Rydberg blockade on a triakis tetrahedron, at detuning Δ = 0

Among 8 atoms, the blockaded pairs are the path 1–2–…–8, 1–4, 1–7, 2–4, 2–6, 2–7, 2–8, 3–6, 4–6, 4–7, 5–7, 6–8. No such pair may be doubly excited. In units of half the Rabi frequency, H = −Σ σˣᵢ − Δk on the allowed configurations, where k counts excited atoms and Δ = 0. Bound the lowest energy E₀.

Bounds, including those on Hψ/ψ, ⟨k⟩ and the cliques' levels, are rounded outwards (lower ones down, upper ones up). Widths come from the printed bounds.

Keeping the blockade only inside the cliques {1}, {2,3,4,6}, {5,7}, {8} enlarges the space, which can only lower the energy. Each clique is then a superatom whose drive grows as √size, with lowest level −√4 = −2, −√2 > −1.415 and −√1 = −1, so E₀ ≥ −2 − 1.415 − 2×1 = −5.415.

Off-diagonal elements are ≤ 0, so E₀ ≥ min Hψ/ψ for any ψ > 0 (Barta). The N(k) configurations with k excitations leave at most F(k) atoms free to be excited. Take ψ = 0.71ᵏ. Then Hψ/ψ (last column) is lowest for an excited set that leaves the most free:
k | N | such a set | its free atoms | F | −k/0.71 − 0.71F ≥
0 | 1 | {} | {1…8} | 8 | −5.68
1 | 8 | {1} | {3,5,6,8} | 4 | −4.25
2 | 10 | {1,3} | {5,8} | 2 | −4.24
3 | 4 | {1,3,5} | {8} | 1 | −4.94
4 | 1 | {1,3,5,8} | {} | 0 | −5.64
So this ψ gives E₀ ≥ −5.68. From above, ψ = 0.65ᵏ weights the rows by N×0.4225ᵏ ≈ 1, 3.38, 1.79, 0.302, 0.0319. The unrounded weights give ⟨k⟩ ≥ 1.228, so E₀ ≤ −(2/0.65)⟨k⟩ ≤ −3.77.

Now let ψ be any function of k. Barta gives E₀ ≥ −4.54 if every ratio r(k) = ψ(k+1)/ψ(k) has F(k)r(k) ≤ 4.54 − k/r(k−1). Rounding each down:
  r(0) = 4.54/8 → 0.567
  r(1) = (4.54 − 1/0.567)/4 → 0.694
  r(2) = (4.54 − 2/0.694)/2 → 0.829
  r(3) = (4.54 − 3/0.829)/1 → 0.921
and finally 4.54 − 4/0.921 ≈ 0.20 ≥ 0. This is a tridiagonal eigenproblem with squared off-diagonals (k+1)F(k) = 8, 8, 6, 4. Rayleigh's upper bound replaces F(k) by its mean (k+1)N(k+1)/N(k), giving 8, 2²×10/8 ≈ 5.00, 3²×4/10 ≈ 3.60, 4²×1/4 ≈ 4.00.

Or each excited atom brings its own factor:
atoms | neighbours | factor | true occupation ≈
1, 3, 5, 8 | 1: {2,4,7} | 0.87 | 0.40
2, 4, 6, 7 | 2: {1,3,4,6,7,8} | 0.29 | 0.02
Of the 24 configurations, none is worse than the first of these three:
  none excited, all free: −4×0.87 − 4×0.29 ≥ −4.640
  {2,5} excited, none free: −1/0.29 − 1/0.87 ≥ −4.598
  {1,3,5,8} excited, none free: −4/0.87 ≥ −4.598
So E₀ ≥ −4.640, against −5.68 with one factor.

Barta's and Rayleigh's bounds, each optimized separately, with parameters counted after symmetry and widths relative to the 4.20335 that driving provably gains:
  ψ(k), from the two tridiagonal eigenvalues (4 parameters): [−4.5332, −3.9152], 15%
  a factor per excited atom (2 parameters): [−4.6189, −4.1921], 10%
  × a function of k (5 parameters): [−4.2047, −4.2033], 0.033%
  × a factor per free atom (6 parameters): [−4.20336, −4.20335], <0.001%
  eigenvector (all 24 configurations): [−4.20336, −4.20335]

Elsewhere ψ(k) gives [−1.67, −1.58] at Δ = −4, [−9.70, −9.47] at Δ = 2 and [−80.20, −80.19] at Δ = 20. For large Δ the ends approach −4Δ − 4/Δ and −4Δ − 4.00/Δ.